Magnetization steps of spins 5/2 on a strip of 6 edge-sharing triangles

All 8 sites have spin s = 5/2. H = Σ J Sᵢ·Sⱼ over 13 bonds:
J = 1 on 1–2, 1–3, 2–3, 2–4, 3–4, 3–5, 4–5, 4–6, 5–6, 5–7, 6–7, 6–8, 7–8
Bound the lowest energy E(S) of each total spin. With M the total Sᶻ, which M are provably the ground state's in H − hM?

Bounds on E(S) are rounded outwards (lower ones down, upper ones up), and the largest ε is rounded up. Gaps, steps and percentages come from the printed numbers.

The polarized state has E(20) = 13×6.25 = 81.25. A magnon Σ uᵢS⁻ᵢ lowers this by ε if εuᵢ = Σⱼ J sⱼ(uᵢ − uⱼ). Here Σⱼ J sⱼ is 5 on {1,8}, 7.5 on {2,7} and 10 on {3,4,5,6}, which leads to ε(ε − 10)(ε² − 20ε + 325/4)(ε⁴ − 35ε³ + (1675/4)ε² − (7625/4)ε + 18125/8) = 0. The largest ε is the top root of ε² − 20ε + 325/4, just under 14.3302. With each spin split into 2s spins 1/2, magnons are bosons whose hard cores and SᶻSᶻ repulsion (J > 0) only raise the energy, so E(20 − k) ≥ 81.25 − 14.3302k, and ε is the saturation field.

For S = 10, split H − 7M into solvable pieces, whose minima add up to a lower bound. S(A) sums the spins on the sites A, and a ⊗ b → c gives the sizes of two spins and of their sum. M′ is a piece's own M:
  (1/2) S₁·S₂ − 2M′ is least at 5/2 ⊗ 5/2 → 3: (1/2)×(−11/4) − 2×3 = −59/8; likewise S₇·S₈
  (1/6) S₁·S₃ − (1/2)M′ is least at 5/2 ⊗ 5/2 → 2: (1/6)×(−23/4) − (1/2)×2 = −47/24; likewise S₆·S₈
  (1/2) S₂·S₄ − (3/2)M′ is least at 5/2 ⊗ 5/2 → 2: (1/2)×(−23/4) − (3/2)×2 = −47/8; likewise S₅·S₇
  (1/6) S₃·S₅ − (1/4)M′ is least at 5/2 ⊗ 5/2 → 1: (1/6)×(−31/4) − (1/4)×1 = −37/24; likewise S₄·S₆
  (1/3) S₃·S(1,5) − (3/2)M′ is least at 5/2 ⊗ 5 → 7/2: (1/3)×(−23/2) − (3/2)×(7/2) = −109/12; likewise S₆·S(4,8)
  (1/4) S(1,2,3)² − (9/4)M′ is least at spin 7/2: (1/4)×(63/4) − (9/4)×(7/2) = −63/16; likewise S(6,7,8)²
  (1/4) S(2,3,4)² − (5/4)M′ is least at spin 3/2: (1/4)×(15/4) − (5/4)×(3/2) = −15/16; likewise S(5,6,7)²
  (1/4) S(3,4,5)² − (5/4)M′ is least at spin 3/2: (1/4)×(15/4) − (5/4)×(3/2) = −15/16; likewise S(4,5,6)²
Bonds in several pieces get their full J: 2×1/2 = 1 on 1–2, 2–3, 2–4, 3–4, 4–5; 1/2 + 1/3 + 1/6 = 1 on 1–3, 3–5 (and bonds equivalent by symmetry). The pieces' fields total 9/4 + 2 + 3/2 + 1/2 = 25/4 on 1, 8; 9/4 + 2 + 3/2 + 5/4 = 7 on 2, 7; 9/4 + 3/2 + 2×5/4 + 1/2 + 1/4 = 7 on 3, 6; 2×3/2 + 3×5/4 + 1/4 = 7 on 4, 5. The field missing on single spins costs at most 2×(3/4)×(5/2) = 15/4. Subtract the squares' s(s+1) terms, 315/8. The sum is −2×59/8 − 2×47/24 − 2×47/8 − 2×37/24 − 2×109/12 − 2×63/16 − 2×15/16 − 2×15/16 − 15/4 − 315/8 = −1277/12, so at M = S, E(S) ≥ −1277/12 + 7S.

A moment bound minimizes ⟨H⟩ requiring only ⟨O†O⟩ ≥ 0 for spin polynomials O of a given degree (at degree 3, scalars and vectors on connected sites), and that S² acts as S(S+1) in the moments used. From degree 2 it also uses two facts about a sector's lowest state: ⟨[H, Sᵢ·Sⱼ×Sₖ]⟩ = 0, and ⟨[O, [H, O]]⟩ ≥ 0 for O = Σ c Sᵢ·Sⱼ. At S = 10 the sizes are 16 (<0.1 s), 230 (0.2 s) and 1127 (1 s) moments. Certified bounds on E(S), with the pieces retuned for each S:
S | multiplets | magnons ≥ | pieces ≥ | degree 1 ≥ | degree 2 ≥ | degree 3 ≥ | trial ≤
19 | 7 | 66.91 | 65.00 | 50.97 | 66.83 | 66.91 | 66.92
18 | 28 | 52.58 | 49.25 | 38.20 | 53.33 | 53.48 | 53.49
17 | 84 | 38.25 | 35.00 | 26.27 | 40.74 | 40.94 | 40.96
16 | 210 | 23.92 | 21.25 | 15.17 | 29.02 | 29.26 | 29.29
15 | 462 | 9.59 | 9.87 | 4.87 | 18.16 | 18.44 | 18.46
14 | 916 | −4.74 | −1.13 | −4.65 | 8.13 | 8.43 | 8.46
13 | 1660 | −19.07 | −11.00 | −13.40 | −1.10 | −0.79 | −0.75
12 | 2779 | −33.40 | −20.30 | −21.40 | −9.54 | −9.25 | −9.21
11 | 4333 | −47.73 | −28.75 | −28.66 | −17.23 | −16.99 | −16.94
10 | 6328 | −62.06 | −36.42 | −35.21 | −24.18 | −24.05 | −24.02
9 | 8680 | −76.39 | −43.25 | −41.06 | −30.26 | −29.95 | −29.84
8 | 11,200 | −90.72 | −49.47 | −46.24 | −35.62 | −35.22 | −35.12
7 | 13,600 | −105.05 | −54.75 | −50.77 | −40.30 | −39.86 | −39.75
6 | 15,520 | −119.38 | −59.25 | −54.64 | −44.34 | −43.87 | −43.76
5 | 16,576 | −133.71 | −62.76 | −57.88 | −47.73 | −47.26 | −47.15
4 | 16,429 | −148.04 | −65.03 | −60.46 | −50.49 | −50.02 | −49.91
3 | 14,875 | −162.37 | −67.04 | −62.39 | −52.60 | −52.14 | −52.04
2 | 11,900 | −176.70 | −67.75 | −63.63 | −54.07 | −53.63 | −53.53
1 | 7700 | −191.03 | −68.00 | −64.13 | −54.84 | −54.44 | −54.35
0 | 2666 | −205.36 | −68.25 | −63.40 | −54.81 | −54.49 | −54.45

Relative to the spectrum's width, about 81.25 + 54.45 = 135.7, the worst gaps to the trial energies are 111% for magnons (at S = 0), 12% for pieces (at S = 5), 12% for degree 1 (at S = 19), 0.43% for degree 2 (at S = 4) and 0.081% for degree 3 (at S = 4).

M = S is lowest wherever its trial energy − hS is below the lower bound − hS′ of every other spin S′. That proves these steps below saturation:
  M = 0 between h = 0 and −54.44 + 54.45 = 0.01
  M = 1 between h = −54.35 + 54.49 = 0.14 and −53.63 + 54.35 = 0.72
  M = 2 between h = −53.53 + 54.44 = 0.91 and −52.14 + 53.53 = 1.39
  M = 3 between h = −52.04 + 53.63 = 1.59 and −50.02 + 52.04 = 2.02
  M = 4 between h = −49.91 + 52.14 = 2.23 and −47.26 + 49.91 = 2.65
  M = 5 between h = −47.15 + 50.02 = 2.87 and −43.87 + 47.15 = 3.28
  M = 6 between h = −43.76 + 47.26 = 3.5 and −39.86 + 43.76 = 3.9
  M = 7 between h = −39.75 + 43.87 = 4.12 and −35.22 + 39.75 = 4.53
  M = 8 between h = −35.12 + 39.86 = 4.74 and −29.95 + 35.12 = 5.17
  M = 9 between h = −29.84 + 35.22 = 5.38 and −24.05 + 29.84 = 5.79
  M = 10 between h = −24.02 + 29.95 = 5.93 and −16.99 + 24.02 = 7.03
  M = 11 between h = −16.94 + 24.05 = 7.11 and −9.25 + 16.94 = 7.69
  M = 12 between h = −9.21 + 16.99 = 7.78 and −0.79 + 9.21 = 8.42
  M = 13 between h = −0.75 + 9.25 = 8.5 and 8.43 + 0.75 = 9.18
  M = 14 between h = 8.46 + 0.79 = 9.25 and 18.44 − 8.46 = 9.98
  M = 15 between h = 18.46 − 8.43 = 10.03 and 29.26 − 18.46 = 10.8
  M = 16 between h = 29.29 − 18.44 = 10.85 and 40.94 − 29.29 = 11.65
  M = 17 between h = 40.96 − 29.26 = 11.7 and 53.48 − 40.96 = 12.52
  M = 18 between h = 53.49 − 40.94 = 12.55 and 66.91 − 53.49 = 13.42
  M = 19 between h = 66.92 − 53.48 = 13.44 and 81.25 − 66.92 = 14.33
The widest of these, at 1/2 of the full M, spans 7.7% of the saturation field.